Concavity in a coupling for the three-state quantum Potts model on two triangles that share a side

The bonds ⟨ij⟩ are 1–2, 1–3, 2–3, 2–4, 3–4. Each site has one of three colours. A bond with equal colours has energy J, and each change of one site's colour has amplitude −h. Bound the lowest eigenvalue E(J) over the whole range given, and at its midpoint the ground-state mean O of dH/dJ, which is the number of bonds with equal colours.
  (a) h = 1; −3 ≤ J ≤ −1
  (b) h = 1; 1 ≤ J ≤ 3
  (c) h = 2; 1 ≤ J ≤ 5

Bounds are rounded outwards (lower ones down, upper ones up). Percentages come from the rounded numbers as printed.

(a) No off-diagonal element is positive, so by Perron–Frobenius some ground state is nonnegative and has every symmetry. Up to the site permutations (1 4) and (2 3), and renaming the colours, the amplitudes (with their weights) are ψ₁ on AAAA (3), ψ₂ on AAAB (12), ψ₃ on AABA (12), ψ₄ on AABB (12), ψ₅ on AABC (24), ψ₆ on ABBA (6), ψ₇ on ABBC (6), ψ₈ on ABCA (6). The weight w counts the configurations that share an amplitude. H is symmetric for the squared norm Σ wψ², and ⟨H⟩ = Σ wψ(Hψ)/Σ wψ². On the amplitudes, H acts as
  (Hψ)₁ = 5Jψ₁ − 4ψ₂ − 4ψ₃
  (Hψ)₂ = −ψ₁ + (−1 + 3J)ψ₂ − 2ψ₄ − 2ψ₅ − ψ₆ − ψ₇
  (Hψ)₃ = −ψ₁ + (−1 + 2J)ψ₃ − 2ψ₄ − 2ψ₅ − ψ₆ − ψ₈
  (Hψ)₄ = −2ψ₂ − 2ψ₃ + 2Jψ₄ − 4ψ₅
  (Hψ)₅ = −ψ₂ − ψ₃ − 2ψ₄ + (−2 + J)ψ₅ − ψ₇ − ψ₈
  (Hψ)₆ = −2ψ₂ − 2ψ₃ + Jψ₆ − 2ψ₇ − 2ψ₈
  (Hψ)₇ = −2ψ₂ − 4ψ₅ − 2ψ₆ + Jψ₇
  (Hψ)₈ = −2ψ₃ − 4ψ₅ − 2ψ₆

For any positive ψ, the lowest level is a weighted average of the entry-by-entry ratios Hψ/ψ, as the overlap of ψ with that nonnegative ground state shows. So the least ratio is a lower bound (Barta). Barta's bound at the two ends:
  at J = −3, ψ = (56, 13, 9, 6, 4, 5, 4, 3) gives Hψ = (−928, −215, −147, −96, −61, −73, −64, −44) and E ≥ −116/7 ≥ −16.58
  at J = −1, ψ = (48, 32, 27, 26, 22, 23, 23, 19) gives Hψ = (−476, −318, −267, −258, −219, −225, −221, −188) and E ≥ −219/22 ≥ −9.96
A minimum of linear functions is concave, so in between E lies above the chord through these bounds: E ≥ −6.65 + 3.31J.

The trial state (14, 5, 4, 3, 2, 2, 2, 2) gives
  E ≤ [−1512 − 1980 − 1536 − 936 − 1104 − 312 − 264 − 240 + (2940 + 900 + 384 + 216 + 96 + 24 + 24)J]/(588 + 300 + 192 + 108 + 96 + 24 + 24 + 24) = (−7884 + 4584J)/1356,
so −13.270 ≤ E(−2) ≤ −12.57. The midpoint's ground state is a trial state at both ends, so E(midpoint ± s) ≤ E(midpoint) ± sO. Thus (−9.96 + 12.57) ≤ O ≤ (−12.57 + 16.58), or 2.610 ≤ O ≤ 4.010. Numerically (uncertified) E(−2) ≈ −12.605 and O ≈ 3.308, so the range is 42% of |O|.

(b) Now
  (Hψ)₁ = 5Jψ₁ − 4ψ₂ − 4ψ₃
  (Hψ)₂ = −ψ₁ + (−1 + 3J)ψ₂ − 2ψ₄ − 2ψ₅ − ψ₆ − ψ₇
  (Hψ)₃ = −ψ₁ + (−1 + 2J)ψ₃ − 2ψ₄ − 2ψ₅ − ψ₆ − ψ₈
  (Hψ)₄ = −2ψ₂ − 2ψ₃ + 2Jψ₄ − 4ψ₅
  (Hψ)₅ = −ψ₂ − ψ₃ − 2ψ₄ + (−2 + J)ψ₅ − ψ₇ − ψ₈
  (Hψ)₆ = −2ψ₂ − 2ψ₃ + Jψ₆ − 2ψ₇ − 2ψ₈
  (Hψ)₇ = −2ψ₂ − 4ψ₅ − 2ψ₆ + Jψ₇
  (Hψ)₈ = −2ψ₃ − 4ψ₅ − 2ψ₆

Barta's bound at the two ends:
  at J = 1, ψ = (26, 34, 40, 39, 46, 47, 46, 55) gives Hψ = (−166, −221, −258, −254, −299, −303, −300, −358) and E ≥ −150/23 ≥ −6.53
  at J = 3, ψ = (8, 14, 21, 19, 30, 33, 30, 54) gives Hψ = (−20, −57, −88, −76, −127, −139, −124, −228) and E ≥ −127/30 ≥ −4.24
The chord gives E ≥ −7.675 + 1.145J.

The trial state (2, 4, 5, 5, 7, 7, 7, 10) gives
  E ≤ [−216 − 2112 − 2880 − 2760 − 8400 − 2184 − 2100 − 3120 + (60 + 576 + 600 + 600 + 1176 + 294 + 294)J]/(12 + 192 + 300 + 300 + 1176 + 294 + 294 + 600) = (−23772 + 3600J)/3168,
so −5.385 ≤ E(2) ≤ −5.23. The ends then give (−4.24 + 5.23) ≤ O ≤ (−5.23 + 6.53), or 0.990 ≤ O ≤ 1.300. Numerically E(2) ≈ −5.237 and O ≈ 1.147, so the range is 27% of |O|.

(c) Now
  (Hψ)₁ = 5Jψ₁ − 8ψ₂ − 8ψ₃
  (Hψ)₂ = −2ψ₁ + (−2 + 3J)ψ₂ − 4ψ₄ − 4ψ₅ − 2ψ₆ − 2ψ₇
  (Hψ)₃ = −2ψ₁ + (−2 + 2J)ψ₃ − 4ψ₄ − 4ψ₅ − 2ψ₆ − 2ψ₈
  (Hψ)₄ = −4ψ₂ − 4ψ₃ + 2Jψ₄ − 8ψ₅
  (Hψ)₅ = −2ψ₂ − 2ψ₃ − 4ψ₄ + (−4 + J)ψ₅ − 2ψ₇ − 2ψ₈
  (Hψ)₆ = −4ψ₂ − 4ψ₃ + Jψ₆ − 4ψ₇ − 4ψ₈
  (Hψ)₇ = −4ψ₂ − 8ψ₅ − 4ψ₆ + Jψ₇
  (Hψ)₈ = −4ψ₃ − 8ψ₅ − 4ψ₆

Barta's bound at the two ends:
  at J = 1, ψ = (40, 46, 50, 50, 54, 54, 54, 59) gives Hψ = (−568, −666, −722, −716, −780, −782, −778, −848) and E ≥ −391/27 ≥ −14.49
  at J = 5, ψ = (11, 19, 27, 25, 37, 40, 37, 60) gives Hψ = (−93, −177, −254, −230, −349, −372, −347, −564) and E ≥ −349/37 ≥ −9.44
The chord gives E ≥ −15.7525 + 1.2625J.

The trial state (4, 6, 7, 7, 9, 9, 9, 12) gives
  E ≤ [−1248 − 8640 − 10752 − 10416 − 28512 − 7344 − 7128 − 9792 + (240 + 1296 + 1176 + 1176 + 1944 + 486 + 486)J]/(48 + 432 + 588 + 588 + 1944 + 486 + 486 + 864) = (−83832 + 6804J)/5436,
so −11.965 ≤ E(3) ≤ −11.66. The ends then give (−9.44 + 11.66)/2 ≤ O ≤ (−11.66 + 14.49)/2, or 1.110 ≤ O ≤ 1.415. Numerically E(3) ≈ −11.673 and O ≈ 1.254, so the range is 24% of |O|.